Symmetry sectors of the t–J model on the complete graph of five sites

The bonds ⟨ij⟩ are 1–2, 1–3, 1–4, 1–5, 2–3, 2–4, 2–5, 3–4, 3–5, 4–5. N electrons, at most one to a site, hop with amplitude −t and interact by Σ J(Sᵢ·Sⱼ − nᵢnⱼ/4). Enclose the lowest eigenvalue E₀, and find its symmetry, for
  (a) N = 4; t = 1; J = 4
  (b) N = 4; t = 1; J = 2

(a) Label an empty site 0, and order the creation operators by site, ↑ before ↓. A symmetry relabels them, and reordering gives a sign. Take Sᶻ = 0, which every multiplet has. Split the 30 states by their signs under the site swap (1 2)(3 4), the site swap (1 3)(2 4) and ↑ ↔ ↓. In a sector, the amplitudes of a few configurations fix the rest, and each row below gives Hψ at one of them.

Sector (+ + +), on ↑↑↓↓0, ↑↑↓0↓, ↑↓↑↓0, ↑↓↑0↓, ↑↓↓↑0, ↑↓↓0↑: [[−8, −4, 4, 0, 4, 0], [−1, −7, 0, 5, 0, 5], [4, 0, −8, −4, 4, 0], [0, 5, −1, −7, 0, 5], [4, 0, 4, 0, −8, −4], [0, 5, 0, 5, −1, −7]]. Its characteristic polynomial is x⁶ + 45x⁵ + 708x⁴ + 3960x³ − 3984x² − 85680x − 78400 = (x − 4)(x + 1)(x + 10)²(x + 14)². The lowest root is −14.

Sector (+ + −), on ↑↑↓0↓, ↑↓↑0↓, ↑↓↓0↑: [[−7, 1, −1], [1, −7, −1], [−1, −1, −7]]. Each diagonal entry, less the sizes of the rest of its row, gives the start of a Gershgorin disc: −9, −9, −9. So no level is below −9.

Sector (+ − +), on ↑↑↓0↓, ↑↓↑0↓, ↑↓↓0↑: [[−7, 3, 3], [3, −9, 5], [3, 5, −9]]. Its polynomial is x³ + 25x² + 164x + 140 = (x + 1)(x + 10)(x + 14). The lowest root is −14.

Sector (+ − −), on ↑↑↓↓0, ↑↑↓0↓, ↑↓↑0↓, ↑↓↓0↑: [[−8, −4, 0, 0], [−1, −7, −1, 1], [0, −1, −9, −1], [0, 1, −1, −9]]. Gershgorin's discs start at −12, −10, −11, −11. So no level is below −12.

Sector (− + +), on ↑↑↓0↓, ↑↓↑0↓, ↑↓↓0↑: [[−9, 3, 5], [3, −7, 3], [5, 3, −9]]. Its polynomial is that of (+ − +).

Sector (− + −), on ↑↑↓0↓, ↑↓↑↓0, ↑↓↑0↓, ↑↓↓0↑: [[−9, 0, −1, −1], [0, −8, −4, 0], [−1, −1, −7, 1], [−1, 0, 1, −9]]. Gershgorin's discs start at −11, −12, −10, −11. So no level is below −12.

Sector (− − +), on ↑↑↓0↓, ↑↓↑0↓, ↑↓↓0↑: [[−9, 5, 3], [5, −9, 3], [3, 3, −7]]. Its polynomial is that of (+ − +).

Sector (− − −), on ↑↑↓0↓, ↑↓↑0↓, ↑↓↓↑0, ↑↓↓0↑: [[−9, 1, 0, 1], [1, −9, 0, 1], [0, 0, −8, −4], [1, 1, −1, −7]]. Gershgorin's discs start at −11, −11, −12, −10. So no level is below −12.

So E₀ = −14, in sectors (+ + +), (+ − +), (− + +) and (− − +). Every level of the other sectors is at least 2.00 higher.

(b) Split the 30 states by their signs under the site swap (1 2)(3 4), the site swap (1 3)(2 4) and ↑ ↔ ↓.

Sector (+ + +), on ↑↑↓↓0, ↑↑↓0↓, ↑↓↑↓0, ↑↓↑0↓, ↑↓↓↑0, ↑↓↓0↑: [[−4, −4, 2, 0, 2, 0], [−1, −3, 0, 3, 0, 3], [2, 0, −4, −4, 2, 0], [0, 3, −1, −3, 0, 3], [2, 0, 2, 0, −4, −4], [0, 3, 0, 3, −1, −3]]. Its polynomial is x⁶ + 21x⁵ + 132x⁴ + 48x³ − 2112x² − 6144x − 4096 = (x − 4)(x + 1)(x + 4)²(x + 8)². The lowest root is −8.

Sector (+ + −), on ↑↑↓0↓, ↑↓↑0↓, ↑↓↓0↑: [[−3, 1, −1], [1, −3, −1], [−1, −1, −3]]. Gershgorin's discs start at −5, −5, −5. So no level is below −5.

Sector (+ − +), on ↑↑↓0↓, ↑↓↑0↓, ↑↓↓0↑: [[−3, 1, 1], [1, −5, 3], [1, 3, −5]]. Its polynomial is x³ + 13x² + 44x + 32 = (x + 1)(x + 4)(x + 8). The lowest root is −8.

Sector (+ − −), on ↑↑↓↓0, ↑↑↓0↓, ↑↓↑0↓, ↑↓↓0↑: [[−4, −4, 0, 0], [−1, −3, −1, 1], [0, −1, −5, −1], [0, 1, −1, −5]]. Its polynomial is x⁴ + 17x³ + 100x² + 228x + 144 = (x + 1)(x + 4)(x + 6)². The lowest root is −6.

Sector (− + +), on ↑↑↓0↓, ↑↓↑0↓, ↑↓↓0↑: [[−5, 1, 3], [1, −3, 1], [3, 1, −5]]. Its polynomial is that of (+ − +).

Sector (− + −), on ↑↑↓0↓, ↑↓↑↓0, ↑↓↑0↓, ↑↓↓0↑: [[−5, 0, −1, −1], [0, −4, −4, 0], [−1, −1, −3, 1], [−1, 0, 1, −5]]. Its polynomial is that of (+ − −).

Sector (− − +), on ↑↑↓0↓, ↑↓↑0↓, ↑↓↓0↑: [[−5, 3, 1], [3, −5, 1], [1, 1, −3]]. Its polynomial is that of (+ − +).

Sector (− − −), on ↑↑↓0↓, ↑↓↑0↓, ↑↓↓↑0, ↑↓↓0↑: [[−5, 1, 0, 1], [1, −5, 0, 1], [0, 0, −4, −4], [1, 1, −1, −3]]. Its polynomial is that of (+ − −).

So E₀ = −8, in sectors (+ + +), (+ − +), (− + +) and (− − +). Every level of the other sectors is at least 2.00 higher.